Enclosing the natural occupation numbers of H₂BO⁻

H₂BO⁻ is planar (yz), with B–O in that order along the twofold axis z. It has B–H = 1.28 Å, B–O = 1.28 Å and ∠HBO = 124°. Ĥ is the Coulomb Hamiltonian of 10 electrons (6 more are frozen) in 9 orbitals: 4a₁² 1b₂² 5a₁² 1b₁² 2b₂² of Hartree–Fock (RHF) in aug-cc-pVDZ, and the span of their 4 most occupied MP2 natural virtuals. Its rounded integrals define a finite-basis problem, not the continuum one. Energies are in mEh, with totals counted from E(RHF) = −100.743 Eh. The Fock levels are 4a₁ −404 (39% on H), 1b₂ −292 (38% on O), 5a₁ −289 (64% on O), 1b₁ −202 (76% on O), 2b₂ −127 (53% on O), 2b₁ 682 (67% on B), 6a₁ 728 (56% on B), 3b₂ 968 and 7a₁ 1214. Percentages are uncertified weights of orbitals on sets of like atoms and, below, of vectors in excitations i → a of the RHF determinant (only the largest are listed).

ψ is the lowest of 1408 ¹A₁ states (in C₂v), and n₁ ≥ … ≥ n₉ are the eigenvalues of its spin-summed one-electron density matrix. Given sharp floors L under its energy and β under the next level, bound them from the energies E and occupations of trial states φ: configuration interaction truncated by excitation rank. Bounds are rounded outwards. Widths are taken from the printed bounds; other table entries, intermediate steps and diagnostics use unrounded values.

As an exception, sums of occupations come from their rounded bounds. The margin (±) from Weyl's inequality is rounded up.

The second ¹A₁ level (78% 1b₁ → 2b₁), rounded down, is β = 462. A verified Cholesky factorization of Ĥ − β plus a rank-one term proves that only ψ lies below it (this step needs the whole matrix, and is not timed below). A converged Temple bound gives L ≈ −107.627. By Eckart, the angle between φ and ψ has sin²θ ≤ (E − L)/(β − L). Half of any orbital's occupation is a probability, sin²α, and no measurement separates two states by more than their angle, so α moves by at most θ. By min–max this holds for each n_k.

CISD lies 5.8674 above L, so θ ≤ arcsin √(5.8674/569.627) ≈ 0.1017. Its n₆ = 0.0361 has α = 0.1348, so ψ's lies between 2 sin²(0.1348 − θ) and 2 sin²(0.1348 + θ), in [0.002, 0.110]. Its n₅ = 1.9651 has α = 1.4383, so ψ's lies between 2 sin²(1.4383 − θ) and 2 sin²(1.4383 + θ), in [1.892, 1.999]. Weyl's inequality with the trace distance gives only n₆ = 0.0361 ± 0.203, which does not even prove it positive. The last column divides by the uncertified true n₆ = 0.0423.
φ | dimension | ms to find φ | E − L | θ ≤ | true θ (uncertified) | n₅ of φ | of ψ | n₆ of φ | of ψ | width/n₆
RHF | 1 | <0.1 | 108 | 0.450 | 0.23 | 2 | [1.622, 2] | 0 | [0, 0.378] | 8.9
CISD | 73 | 2 | 5.87 | 0.102 | 0.042 | 1.9651 | [1.892, 1.999] | 0.0361 | [0.002, 0.110] | 2.6
CISDT | 289 | 8 | 5.18 | 0.0956 | 0.039 | 1.9647 | [1.897, 1.998] | 0.0366 | [0.003, 0.106] | 2.4
CISDTQ | 737 | 66 | 0.175 | 0.0176 | 0.0060 | 1.9593 | [1.948, 1.969] | 0.0420 | [0.032, 0.053] | 0.50
CISDTQ5 | 1144 | 220 | 0.0695 | 0.0111 | 0.0037 | 1.9591 | [1.952, 1.966] | 0.0422 | [0.036, 0.049] | 0.31
CISDTQ56 | 1357 | 380 | 0.00117 | 0.00144 | 0.00042 | 1.9590 | [1.9582, 1.9599] | 0.0423 | [0.0414, 0.0432] | 0.043

With CISDTQ56's θ ≤ 0.00144:
occupation | φ's natural orbital | in φ | α | in ψ
n₁ | 72% 1b₂ | 1.9926 | 1.5098 | [1.99220, 1.99291]
n₂ | 85% 4a₁ | 1.9908 | 1.5030 | [1.99043, 1.99122]
n₃ | 85% 5a₁ | 1.9782 | 1.4663 | [1.9776, 1.9789]
n₄ | 72% 2b₂ | 1.9738 | 1.4562 | [1.9731, 1.9745]
n₅ | 100% 1b₁ | 1.9590 | 1.4272 | [1.9582, 1.9599]
n₆ | 100% 2b₁ | 0.0423 | 0.1459 | [0.0414, 0.0432]
n₇ | 100% 3b₂ | 0.0272 | 0.1170 | [0.0265, 0.0280]
n₈ | 78% 7a₁ | 0.0215 | 0.1038 | [0.0208, 0.0221]
n₉ | 78% 6a₁ | 0.0145 | 0.0853 | [0.01402, 0.01501]

The weak occupations, from n₆ on, add up to [0.1027, 0.1084], while 10 less the others gives [0.1025, 0.1085]. Between 0.02 and 1.98, a common rule for choosing active orbitals, lie n₃ to n₈, and provably no others. Lowering L by 0.1 would widen n₆ to [0.034, 0.051], by 1 to [0.021, 0.070] and by 10 to [0.0004, 0.1503].

Varying B–O, with new orbitals, CISDTQ56 gives:
B–O | E − L | β − L | θ ≤ | n₅ of φ | of ψ | n₆ of φ | of ψ
1.10 Å | 0.000688 | 660 | 0.00103 | 1.9671 (1b₁) | [1.9666, 1.9677] | 0.0341 (2b₁) | [0.0335, 0.0347]
1.28 Å | 0.00117 | 570 | 0.00144 | 1.9590 (1b₁) | [1.9582, 1.9599] | 0.0423 (2b₁) | [0.0414, 0.0432]
1.50 Å | 0.00240 | 480 | 0.00224 | 1.9494 (1b₁) | [1.9480, 1.9509] | 0.0519 (2b₁) | [0.0504, 0.0533]
1.70 Å | 0.00391 | 423 | 0.00304 | 1.9435 (1b₁) | [1.9414, 1.9455] | 0.0575 (2b₁) | [0.0554, 0.0596]

So n₆ rises at each step from 1.10 Å to 1.70 Å.